Is there a gap in a qutrit chain with the moves 02 ↔ 20 and 12 ↔ 21?

Each site of an infinite chain has the states |0⟩, |1⟩, |2⟩, and H = Σhᵢ, where hᵢ acts on 2 consecutive sites as 3P₁ + 2P₂ + P₃, with orthogonal projectors on
P₁: |02⟩ − 3|20⟩
P₂: |12⟩ − 3|21⟩
P₃: the span of |01⟩, |10⟩, |11⟩
Bound Δ, the infimum of the positive spectrum over all finite defects and domain walls between zero-energy states.

All bounds are rounded outwards (lower ones down, upper ones up). The percentage width comes from the printed bounds.

The moves conserve the counts N(1) and N(2). Up to period 3, the repeating patterns on which no term acts are 0 and 2.

Upper bounds. H maps a finite defect in such patterns only to other shapes and positions of it, and any positive level among these is at least Δ (z is the Bloch phase per step, tried at ±1). A search of hundreds of defects for low levels gave these examples:
- …000 2 000… only hops, in steps of 1. On it 10H = 30 − 9z − 9z⁻¹. At z = 1 this is 6/5.
- …222 1 222… only hops, in steps of 1. On it 5H = 10 − 3z − 3z⁻¹. At z = 1 this is 4/5.
- …000 1 222… reaches more than 1000 shapes. Keeping 3, 10, 40, 200, 1000 of them, always adding the narrowest neighbour (widths up to 3, 5, 7, 9, 11), and minimizing ⟨H²⟩/⟨H⟩, which ignores zero modes, gives Δ ≤ 0.983, 0.815, 0.761, 0.7525, 0.75074.

On 3 sites, h₁+h₂ splits the strings on which it acts into connected classes:
001 (and 1 more with this spectrum): 1
002 020 200 (and 1 more with this spectrum): [[3,−9,0], [−9,30,−9], [0,−9,27]]/10, eigenvalues 0, 21/10, 39/10
010 (and 4 more with this spectrum): 2
012 021 201: [[12,−6,0], [−6,21,−9], [0,−9,37]]/10, characteristic polynomial 50x³ − 350x² + 678x − 351, eigenvalues 0.834, 2.04, 4.13
102 120 210: [[13,−9,0], [−9,29,−6], [0,−6,28]]/10, characteristic polynomial 50x³ − 350x² + 718x − 391, eigenvalues 0.863, 2.48, 3.66
112 121 211: [[6,−3,0], [−3,10,−3], [0,−3,14]]/5, characteristic polynomial (x − 2)(25x² − 100x + 66), eigenvalues (10 − √34)/5, 2, (10 + √34)/5
122 212 221: [[1,−3,0], [−3,10,−3], [0,−3,9]]/5, eigenvalues 0, 7/5, 13/5

A short certificate, checked exactly, is M = {h₁,h₂} + ΣᵢΣ_P aᵢ(P) g(P) Pᵢ ≥ 0, where h = Σg(P) P:
projector | g | a₁, a₂ | g − Σa
P₁ | 3 | 1/2, 7/4 | 3/4
P₂ | 2 | 9/20, 4/5 | 3/4
P₃ | 1 | 1/4, 0 | 3/4
The anticommutators have total weight 1 at distance 1, as in H², and farther terms commute and have products ≥ 0. So the translates of M add up to at most H² − (3/4)H, and Δ ≥ 3/4. On each class of connected states on which a term acts, M is
001: 0
002 020 200 (and 1 more with this spectrum): [[105,−369,162], [−369,1299,−576], [162,−576,270]]/200, eigenvalues 0, 0.0641, 8.31
010 (and 4 more with this spectrum): 9/4
012 021 201: [[81,−126,54], [−126,267,−297], [54,−297,675]]/100, characteristic polynomial x(5000x² − 51150x + 74763), eigenvalues 0, 1.77, 8.46
100: 1/4
102 120 210: [[275,−531,108], [−531,1179,−498], [108,−498,882]]/200, eigenvalues 0.0600, 3.01, 8.61
112 121 211: [[81,−120,36], [−120,225,−195], [36,−195,441]]/100, characteristic polynomial x(200x² − 1494x + 1989), eigenvalues 0, 1.73, 5.74
122 212 221: [[9,−39,36], [−39,169,−156], [36,−156,144]]/100, eigenvalues 0 (×2), 161/50

Lower bounds. Let εₘ be the least nonzero level of m consecutive terms with open ends. Terms more than 1 apart commute, so their products are ≥ 0, and ‖h‖ ≤ 3. Squaring the block and adding its translates, as Knabe did, then gives Δ ≥ (mεₘ − 3)/(m − 1). Gosset and Mozgunov's weights j(m + 1 − j) on the terms give (ε₇ − 1/4) at m = 7. More flexibly, a semidefinite program makes Σᵢⱼhᵢhⱼ/(m − |i − j|) − γΣhᵢ/m + Y⊗1 − 1⊗Y ≥ 0 on the block, where Y acts on the excited states of m − 1 terms, within each class of strings that they connect. Over all translates Y cancels and only distant products are missing, so H² ≥ γH and Δ ≥ γ.
m | largest matrix | εₘ ≥ | in the class of | Knabe | Gosset–Mozgunov | unknowns in Y | γ | seconds
2 | 3 | 0.8338 | 112 | none | none | 5 | 0.74999 | 0.05
3 | 6 | 0.7850 | 1122 | none | none | 34 | 0.74999 | 0.1
4 | 10 | 0.7664 | 11222 | 0.0218 | 0.198 | 181 | 0.74999 | 0.4
5 | 20 | 0.7582 | 112222 | 0.197 | 0.360 | 926 | 0.74999 | 1
6 | 35 | 0.7543 | 1122222 | 0.305 | 0.448 | – | not run | 0.2
7 | 70 | 0.7523 | 11222222 | 0.377 | 0.5023 | – | not run | 0.6

What mattered at m = 5. Each version of that inequality is limited by a worst block state (uncertified), whose products at distance 0, 1, … add up to about the best γ, in units of its energy. With Y = 0 it has 41, 26, 19, 11, 3% of its energy on successive terms, whereas Y forces equal shares.
version | % of its energy in the leading parts of h | products by distance | γ
Y = 0 | P₂: 55, P₃: 45, the rest: <1 | 1.549, −0.960, ≈0, ≈0, ≈0 | 0.589
no products beyond distance 1 | P₃: 58, P₂: 42 | 1.417, −0.667 | 0.74999
full | P₃: 58, P₂: 42 | 1.417, −0.667, ≈0, ≈0, ≈0 | 0.74999

So 3/4 ≤ Δ ≤ 0.75074, a width of 0.099% of the upper bound.